A particle in a hexomino

· A · · ·
B C D E F

A to F are unit squares. Bound the lowest eigenvalue λ of the continuum −∇² in the lettered region, with ψ = 0 on its walls. Which shared edges matter most to the lower bound?

Bounds are rounded outwards (lower ones down, upper ones up). Gaps, losses and percentages come from the printed bounds.

Enlarging the region lowers λ, so the enclosing 5×2 box gives λ ≥ π²(1/25 + 1/4) ≥ 2.862. Rounding it into a disc of the same area 6 also lowers it (Faber–Krahn), so λ ≥ 2.4048²π/6 ≥ 3.028. Along a wall-to-wall chord of length ℓ, the kinetic energy is at least π²/ℓ² per unit probability. Summed over the axis-parallel chords through a point, 1/ℓ² is 1/25 + 1/4 = 29/100 in C; 1/25 + 1 = 26/25 in B, D, E and F; 1/4 + 1 = 5/4 in A. So λ ≥ 29π²/100 ≥ 2.862.

The inscribed 5×1 rectangle BCDEF gives λ ≤ 26π²/25 ≤ 10.27. A better trial state mixes the normalized ground states of two rectangles, each extended by zero: u₁ on BCDEF (5×1, level 10.27) and u₂ on AC (1×2, level 12.34). Where they overlap, (∫uᵢuⱼ, ∫∇uᵢ·∇uⱼ) is (0.273, 0.785) for u₁u₂. These are rounded to the safe side, and ψ = 5u₁ + 3u₂ has ∫ψ² ≥ 42.19 and ∫|∇ψ|² ≤ 391.36, so λ ≤ 9.277.

Hersch's method gives each shared edge its own number p, and adds p∫ψ² over that edge to the energy on one side and −p∫ψ² on the other, which changes nothing in total. Each square then separates into intervals with these Robin coefficients at their ends (∞ at walls), and λ is at least the lowest square's level. The table gives each interval's two coefficients and its ground state, with rounded constants and coordinates measured within the square, and adds up the exact levels, each rounded down.

square | x ends: ground state | y ends: ground state | level ≥
A | (∞, ∞): sin(πx) | (−1.7, ∞): sinh(1.55(1−y)) | 9.86 − 2.42 = 7.44
B | (∞, −1.7): sinh(1.55x) | (∞, ∞): sin(πy) | −2.42 + 9.86 = 7.44
C | (1.7, 1.5): cos(1.58x − 0.82) | (∞, 1.7): sin(2.22y) | 2.49 + 4.94 = 7.43
D | (−1.5, 1.5): exp(−1.5x) | (∞, ∞): sin(πy) | −2.25 + 9.86 = 7.61
E | (−1.5, 1.7): sinh(1.49(1−x) + 1.4) | (∞, ∞): sin(πy) | −2.23 + 9.86 = 7.63
F | (−1.7, ∞): sinh(1.55(1−x)) | (∞, ∞): sin(πy) | −2.42 + 9.86 = 7.44

Hence λ ≥ 7.43, set by C. Subdividing tightens this. Each row below uses the optimal p on its grid for the lower bound, and Rayleigh–Ritz with piecewise biquadratic functions for the upper one. Graded parts grow as 1:3:5:… from both ends.

parts per side | numbers p | functions | lower | upper | gap/upper | time
1 | 5 | 11 | 7.46 | 8.35 | 11% | 6 ms
2 equal | 34 | 69 | 7.57 | 8.22 | 7.9% | 10 ms
4 equal | 164 | 329 | 7.81 | 8.14 | 4.1% | 20 ms
8 equal | 712 | 1425 | 7.96 | 8.12 | 2.0% | 80 ms
8 graded | 712 | 1425 | 8.032 | 8.099 | 0.83% | 80 ms
16 graded | 2960 | 5921 | 8.076 | 8.096 | 0.25% | 0.2 s

The certificate's 7.43 closes 87% of the gap between Faber–Krahn's 3.028 and the upper bound 8.096.

The undivided squares give 7.468 with optimal p. Here one edge at a time is held at p = 0, a plain Neumann cut, and the others are re-optimized.

edge | size of its best p | λ ≥ | loss
A–C | 1.70 | 5.547 | 1.921
B–C | 1.70 | 6.331 | 1.137
C–D | 1.55 | 6.354 | 1.114
D–E | 1.56 | 7.415 | 0.053
E–F | 1.70 | 7.465 | 0.003